Is there a complete gap above band 8 of a tetragonal lattice with space group P4₂/mbc?

An atom in the infinite continuum has H = −∇² + V with

V = 2 (cos 2x cos z − cos 2y cos z) + 2.5 (sin 2x sin y − sin x sin 2y).

The coordinates are the phases bᵢ·r of the cell's reciprocal basis, so ∇² = ∂x² + ∂y² + 0.75∂z², with energies in units of ħ²b₁²/2m. Reciprocal vectors G = (h, j, l) have integer entries, and |G|² = h² + j² + 0.75l². Bound Δ = min E₉(k) − max E₈(k), over the whole Brillouin zone of the primitive cell.

Bounds are rounded outwards (lower ones down, upper ones up), and squared distances are rounded up. Percentages and bounds on Δ come from the printed numbers, unless marked “before rounding” or “by slope”.

Term by term V ≥ −(2×2 + 2.5×2) = −9, and subdividing the cell proves V ≥ v = −5.46. Treated as separate oscillators (uncertified), the wells give Δ ≈ 2.1.

well at (in units of π) | per primitive cell | V | curvatures κ | quanta √(2κ) | lowest level
(0.57, 0.16, 0) | 8 | −5.46 | 2.12, 8.80, 15.7 | 2.06, 4.20, 5.60 | 0.47

Symmetry and time reversal leave 1/16 of the zone, a polyhedron with corners Γ = (0, 0, 0), Z = (0, 0, 1/2), X = (1/2, 0, 0), R = (1/2, 0, 1/2), M = (1/2, 1/2, 0) and A = (1/2, 1/2, 1/2), where |k|² ≤ 11/16. Plane waves up to a cutoff give upper bounds. On the rest H(k) ≥ d(G) = (|G| − |k|max)² − 5.46. If every d exceeds 1, subtracting Σ V|G⟩⟨G|V/(d − 1) over them (Schur) gives a lower matrix, whose levels below 1 are lower bounds at every k. Where a coarse search puts the edges, the two matrices give:

G² up to | waves | least d | E₈ at Γ | E₉ at Γ
3 | 29 | (√4 − 0.829)² − 5.46 ≈ −4.1 | ≤ 0.751, no lower bound | ≤ 0.751, no lower bound
5.75 | 81 | (√6.75 − 0.829)² − 5.46 ≈ −2.3 | ≤ 0.193, no lower bound | ≤ 0.193, no lower bound
9.75 | 147 | (√10 − 0.829)² − 5.46 ≈ −0.02 | ≤ 0.010, no lower bound | ≤ 0.010, no lower bound
14.75 | 277 | (√15.75 − 0.829)² − 5.46 ≈ 4.4 | [−0.208, −0.137] | [−0.092, −0.016]
20 | 455 | (√20.75 − 0.829)² − 5.46 ≈ 8.4 | [−0.1611, −0.1525] | [−0.0410, −0.0338]

With 455 waves, the symmetry points and corners show that Δ ≤ −0.033 + 0.162 = 0.129:

k | levels for V = 0 | lower bands, roughly | E₈ | E₉
Γ | 0, 3/4 (×2), 1 (×4), 7/4 (×8) | −1.03, −0.65, −0.60, −0.60, −0.53, −0.33, −0.15 | [−0.162, −0.152] | [−0.041, −0.033]
Z | 3/16 (×2), 19/16 (×8) | −0.87, −0.86, −0.52, −0.52, −0.52, −0.52, −0.33 | [−0.344, −0.334] | [0.635, 0.651]
X | 1/4 (×2), 1 (×4), 5/4 (×4) | −0.89, −0.88, −0.57, −0.57, −0.41, −0.41, −0.20 | [−0.216, −0.202] | [0.124, 0.135]
R | 7/16 (×4), 23/16 (×8) | −0.73, −0.72, −0.72, −0.72, −0.43, −0.43, −0.42 | [−0.429, −0.415] | [0.731, 0.747]
M | 1/2 (×4), 5/4 (×8) | −0.80, −0.79, −0.69, −0.69, −0.34, −0.34, −0.28 | [−0.294, −0.276] | [0.211, 0.225]
A | 11/16 (×8), 35/16 (×8) | −0.64, −0.64, −0.64, −0.63, −0.54, −0.54, −0.54 | [−0.549, −0.534] | [0.818, 0.838]

In between, use that H(k) − |k|² is affine in k. Cut the domain into eight cells and freeze the eight lowest states of each centre. Their top Ritz value is at least E₈ and convex in k, so the corners prove E₈ ≤ 0.049:

corners (worst 6 cells) | top Ritz value there
Γ, Z, R, (1/4, 1/4, 1/4) | 0.049, −0.247, −0.248, −0.201
(1/4, 1/4, 1/4), X, M, A | −0.216, 0.038, −0.163, −0.387
(1/4, 1/4, 1/4), X, R, A | −0.221, 0.012, −0.311, −0.360
Γ, X, (1/4, 0, 1/4), (1/4, 1/4, 1/4) | −0.004, −0.090, −0.229, −0.182
Γ, X, (1/4, 1/4, 0), (1/4, 1/4, 1/4) | −0.013, −0.096, −0.150, −0.176
(1/4, 1/4, 0), X, M, (1/4, 1/4, 1/4) | −0.153, −0.068, −0.170, −0.185

For E₉, cut the domain afresh, and in each cell add to the lower matrix a large multiple of the projector on the centre's eight lowest states. That has rank eight, so the least eigenvalue μ is still at most E₉. For any point c, μ − |k − c|² is concave in k, so its least value at the corners bounds the whole cell. With rounded entries this gives E₉ ≥ −0.122:

corners (worst 6 cells) | μ there | c | squared distance to c | least difference
Γ, (0, 0, 1/4), (1/4, 0, 1/4), (1/4, 1/4, 1/4) | −0.122, 0.185, 0.225, 0.263 | Γ | 0, 0.047, 0.110, 0.172 | −0.122
Γ, X, M, A | −0.084, 0.078, 0.170, 0.605 | (0.12, 0.12, 0) | 0.029, 0.159, 0.289, 0.477 | −0.119
Γ, X, (1/4, 0, 1/4), (1/4, 1/4, 1/4) | −0.087, 0.074, 0.203, 0.242 | (0.09, 0, 0) | 0.009, 0.169, 0.073, 0.135 | −0.096
(1/4, 1/4, 1/4), X, R, A | 0.264, −0.009, 0.708, 0.773 | X | 0.172, 0, 0.188, 0.438 | −0.009
(1/4, 0, 1/4), X, R, (1/4, 1/4, 1/4) | 0.229, 0.011, 0.685, 0.265 | X | 0.110, 0, 0.188, 0.172 | 0.011
(0, 0, 1/4), Z, (1/4, 0, 1/4), (1/4, 1/4, 1/4) | 0.188, 0.630, 0.226, 0.262 | (0.05, 0.05, 0.25) | 0.005, 0.052, 0.043, 0.080 | 0.182

Conversely, E₈ ≥ −0.1611 at Γ and E₉ ≤ −0.0338 there too, so Δ ≤ 0.1273. The slack is the distance to that, as a share of its size. Now bisect the worst cell repeatedly, each half keeping its parent's bound if that is better. Here the corner values and distances aren't rounded. For comparison, the last column uses only that √(E + 5.46) has slope at most 1 in k, with at least as many cells.

cells | max E₈ ≤ | min E₉ ≥ | Δ ≥ | slack | time | Δ ≥, by slope
3 + 3 | 0.176 | −0.186 | −0.362 | 384% | 0.6 s | −3.926
8 + 8 | 0.049 | −0.122 | −0.171 | 234% | 2.1 s | −2.785
40 + 40 | −0.126 | −0.045 | 0.081 | 36% | 13 s | −1.503
200 + 40 | −0.152 | −0.045 | 0.107 | 16% | 22 s | −0.699

So 0.107 ≤ Δ ≤ 0.1273, and the gap is complete. Before rounding, the cutoff's uncertainty in the two levels behind the upper bound makes up 81% of this interval. The cells that could still hold the edges are too spread out to locate them.

The same proof at other depths gives:

V scaled by | max E₈ | min E₉ | Δ
0.25 | [1.607, 1.609] | [1.135, 1.160] | [−0.474, −0.447]
0.5 | [1.136, 1.142] | [0.868, 0.899] | [−0.274, −0.237]
0.75 | [0.528, 0.532] | [0.427, 0.454] | [−0.105, −0.074]
1 | [−0.1611, −0.152] | [−0.045, −0.0338] | [0.107, 0.1273]

The gap opens between 0.75 and 1 times this depth.